A ring of 25 squares around 1/6 of a flux quantum

· · A B · · ·
· · C D E F ·
G H I ○ J K ·
L M ○ ○ ○ N ·
O P Q ○ R S T
U V W X Y · ·

A flux f = 1/6 threads the hole ○, and the lettered unit squares are field-free, with Neumann walls. Bound the lowest eigenvalue λ₁ of the continuum magnetic Laplacian.

Bounds, including those on the difference between two levels, are rounded outwards (lower ones down, upper ones up). Gaps and that difference come from the printed bounds.

For an upper bound, let ψ have constant modulus, and let its phase change only across the strips from the hole to the outside: N and X of length 1; BD, EJ, JK, LM, QW and RY of length 2; ACI, GHI, OPQ and RST of length 3. They cross at right angles in I, J, Q and R, and add like resistors, to Σ1/length = 19/3, so λ₁ ≤ (π/3)²/(25×19/3) ≤ 0.00693.

From below, split ψ into its means on the squares and a remainder, which costs at least π². That gives 1/λ₁ ≤ 1/a + 1/π², where a is the lowest level of the squares' graph Laplacian, with the phase π/3 on WX. Less 0.00338, that matrix has these Gaussian pivots:

square | neighbours | diagonal | pivot
A | B C | 1.99662 | 1.997
B | A D | 1.99662 | 1.496
C | A D I | 2.99662 | 2.328
D | B C E | 2.99662 | 1.563
E | D F J | 2.99662 | 2.357
F | E K | 1.99662 | 1.572
G | H L | 1.99662 | 1.997
H | G I M | 2.99662 | 2.496
I | C H | 1.99662 | 0.883
J | E K | 1.99662 | 1.414
K | F J N | 2.99662 | 1.169
L | G M O | 2.99662 | 2.345
M | H L P | 2.99662 | 1.672
N | K S | 1.99662 | 1.128
O | L P U | 2.99662 | 2.382
P | M O Q V | 3.99662 | 2.642
Q | P W | 1.99662 | 1.618
R | S Y | 1.99662 | 1.997
S | N R T | 2.99662 | 1.602
T | S | 0.99662 | 0.373
U | O V | 1.99662 | 1.425
V | P U W | 2.99662 | 1.399
W | Q V X | 2.99662 | 1.053
X | W Y | 1.99662 | 1.047
Y | R X | 1.99662 | 0.00025

All 25 are positive, so a > 0.00338 and λ₁ ≥ 0.00337. On Crouzeix–Raviart triangles of diameter h:

h | edges | Liu's bound | linear Ritz | gap/Ritz | time
1 | 169 | 0.00393 | 0.00521 | 25% | 30 ms
1/2 | 638 | 0.00422 | 0.00474 | 11% | 60 ms
1/4 | 2476 | 0.00435 | 0.00456 | 4.6% | 0.1 s
1/8 | 9752 | 0.004412 | 0.004494 | 1.8% | 0.5 s

Given Liu's bound on a higher level, Lehmann–Goerisch with quartic elements encloses two.

f | graph bound | given | λ₁ | λ₂ | strips' bound
1/16 | 0.000477 | λ₃ ≥ 0.19 | 0.0006282 to 0.0006284 | 0.1261 to 0.1262 | 3π²/30400 ≤ 0.000974
1/8 | 0.00190 | λ₃ ≥ 0.202 | 0.002508 to 0.002510 | 0.1151 to 0.1152 | 3π²/7600 ≤ 0.00390
1/6 | 0.00337 | λ₃ ≥ 0.212 | 0.004451 to 0.004453 | 0.1064 to 0.1065 | π²/1425 ≤ 0.00693
1/4 | 0.00756 | λ₃ ≥ 0.234 | 0.009955 to 0.009957 | 0.08865 to 0.08867 | 3π²/1900 ≤ 0.0156
3/8 | 0.0165 | λ₃ ≥ 0.263 | 0.02191 to 0.02192 | 0.06392 to 0.06393 | 27π²/7600 ≤ 0.0351
7/16 | 0.0218 | λ₃ ≥ 0.272 | 0.02887 to 0.02888 | 0.05368 to 0.05369 | 147π²/30400 ≤ 0.0478
1/2 | 0.0250 | λ₃ ≥ 0.276 | 0.03315 to 0.03317 | 0.04829 to 0.04830 | 3π²/475 ≤ 0.0624

At f = 1/2 they avoid crossing by 0.0151 to 0.0152, and the lower quartic state has these probabilities, in percent and uncertified:

   ·    ·  5.0  4.5    ·    ·    ·
   ·    ·  5.2  4.1  2.6  1.9    ·
 7.1  6.7  6.0    ○  1.8  1.2    ·
 7.0  6.7    ○    ○    ○  0.2    ·
 6.8  6.3  5.5    ○  0.4 <0.1 <0.1
 6.6  6.0  4.7  2.6  1.1    ·    ·